Consistent marginals for the spin-½ XX chain with a field along z

Each site n ∈ ℤ has a spin Sₙ of length ½ (ħ = 1), and

H = Σₙ [−(SˣₙSˣₙ₊₁ + SʸₙSʸₙ₊₁) − 0.75 Sᶻₙ].

Bound the ground-state energy per site, e, by requiring a cluster's density matrix to look translation invariant.

Gaps and percentages come from the printed, rounded numbers.

On S₁…S₄, sharing each term equally among its copies gives

K = −(1/3) (Sˣ₁Sˣ₂ + Sʸ₁Sʸ₂ + Sˣ₂Sˣ₃ + Sʸ₂Sʸ₃ + Sˣ₃Sˣ₄ + Sʸ₃Sʸ₄) − (3/16) (Sᶻ₁ + Sᶻ₂ + Sᶻ₃ + Sᶻ₄),

whose translates add up to H. The lowest sectors of K begin at −0.373 for total Sᶻ = 0 (6 states), −(13 + 4√5)/48 ≈ −0.4572 for 1 (4) and −0.375 for 2 (1). So e ≥ −0.4572 (bounds are verified and rounded outwards). Averaged over translations, the true state has the same reduced density matrix (marginal) on S₁S₂S₃ and S₂S₃S₄, and minimizing ⟨K⟩ under that condition raises the bound to −0.4375. To see what matters, each row below requires one more operator to have the same mean on all its copies in the cluster. Each was picked for its gain and simplicity, from up to 13 tried at that step.

operator | copies' means in the previous optimal density matrix | e ≥ | part of the full gain so far
Sᶻₙ | 0.36, 0.14, 0.14, 0.36 | −0.4375 | 100%

The multipliers of these conditions add terms that cancel between translates. Rounded, they give the certificate

K′ = −0.375 (Sˣ₁Sˣ₂ + Sʸ₁Sʸ₂) − 0.25 (Sˣ₂Sˣ₃ + Sʸ₂Sʸ₃) − 0.375 (Sˣ₃Sˣ₄ + Sʸ₃Sʸ₄) − 0.125 Sᶻ₁ − 0.25 Sᶻ₂ − 0.25 Sᶻ₃ − 0.125 Sᶻ₄.

On ↑↑↑↓, ↑↑↓↑, ↑↓↑↑, ↓↑↑↑ the matrix is [[−0.25, −0.1875, 0, 0], [−0.1875, −0.125, −0.125, 0], [0, −0.125, −0.125, −0.1875], [0, 0, −0.1875, −0.25]]. The lowest sectors of K′ begin at −0.413 for total Sᶻ = 0, −0.4375 for 1 and −0.375 for 2. So e ≥ −0.4375.

On S₁…S₅, equal shares give −0.4416, and equal marginals on S₁…S₄ and S₂…S₅ give −0.425.

operator | copies' means in the previous optimal density matrix | e ≥ | part of the full gain so far
Sᶻₙ | 0.42, 0.25, 0.17, 0.25, 0.42 | −0.4251 | 99%

Rounded, the multipliers of these conditions give

K″ = −0.24 (Sˣ₁Sˣ₂ + Sʸ₁Sʸ₂) − 0.26 (Sˣ₂Sˣ₃ + Sʸ₂Sʸ₃) − 0.26 (Sˣ₃Sˣ₄ + Sʸ₃Sʸ₄) − 0.24 (Sˣ₄Sˣ₅ + Sʸ₄Sʸ₅) − 0.08 Sᶻ₁ − 0.2 Sᶻ₂ − 0.19 Sᶻ₃ − 0.2 Sᶻ₄ − 0.08 Sᶻ₅.

On ↑↑↑↑↓, ↑↑↑↓↑, ↑↑↓↑↑, ↑↓↑↑↑, ↓↑↑↑↑ the matrix is [[−0.295, −0.12, 0, 0, 0], [−0.12, −0.175, −0.13, 0, 0], [0, −0.13, −0.185, −0.13, 0], [0, 0, −0.13, −0.175, −0.12], [0, 0, 0, −0.12, −0.295]]. The lowest sectors of K″ begin at −0.420 for total Sᶻ = ½, −0.4257 for 3/2 and −0.375 for 5/2. So e ≥ −0.4257. The last row's −0.4251 uses the multipliers before rounding, and the full −0.425 uses all the conditions, in separate certificates.

Matrix-product states of bond dimension χ give e ≤ −0.4110 (χ = 2), −0.4127 (χ = 4), −0.4129 (χ = 8) and −0.4130 (χ = 32). The best product state found has −0.3906, so the correlation energy is about 0.0224. The table's three lower bounds impose no condition, equal means for the terms of H, and equal marginals. The gap from the third to −0.4130 is given relative to the correlation energy.

cluster | states | no condition | terms of H | marginals | gap | time
S₁S₂ | 4 | −0.5 | −0.5 | −0.5 | 388% | 0.3 s
S₁S₂S₃ | 8 | −0.479 | −11/24 | −11/24 | 202% | 0.03 s
S₁…S₄ | 16 | −0.4572 | −0.438 | −0.4375 | 109% | 0.04 s
S₁…S₅ | 32 | −0.4416 | −0.425 | −0.425 | 54% | 0.05 s
S₁…S₆ | 64 | −0.431 | −0.4195 | −0.4195 | 29% | 0.07 s
S₁…S₇ | 128 | −0.433 | −0.4186 | −0.4186 | 25% | 0.1 s
S₁…S₈ | 256 | −0.432 | −0.4185 | −0.4185 | 25% | 2 s

Hence −0.4185 ≤ e ≤ −0.4130. The lower bound comes from the marginals on S₁…S₈, by a separate certificate that is not printed. On S₁…S₈, operators outside H add nothing to the digits of −0.4185.

uncertified mean | optimum on 4 spins | on 8 | trial state
SˣₙSˣₙ₊₁ + SʸₙSʸₙ₊₁ | 0.250 | 0.231 | 0.211
Sᶻₙ | 0.250 | 0.250 | 0.270

The optimum has entropy under 0.01 bits on S₁…S₄ but 0.81 on S₁S₂S₃, a drop that no translation-invariant state can have. On S₁…S₈ the drop is 0.81 bits.

With coefficient g on O = Sᶻₙ, equal marginals within S₁…S₇ and freshly optimized trial states with χ ≤ 16 give:

g | e ≥ | e ≤ | product state | gap | ⟨O⟩ at the optimum | in the trial state
−0.375 | −0.3491 | −0.3409 | −0.2852 | 15% | 0.105 | 0.122
−0.75 | −0.4186 | −0.4129 | −0.3906 | 26% | 0.238 | 0.270
−1.125 | −0.562501 | −0.562499 | −0.562500 | too little correlation energy | 0.500 | 0.500
−1.5 | −0.750001 | −0.749999 | −0.750000 | too little correlation energy | 0.500 | 0.500
−2.25 | −1.125001 | −1.124999 | −1.125000 | too little correlation energy | 0.500 | 0.500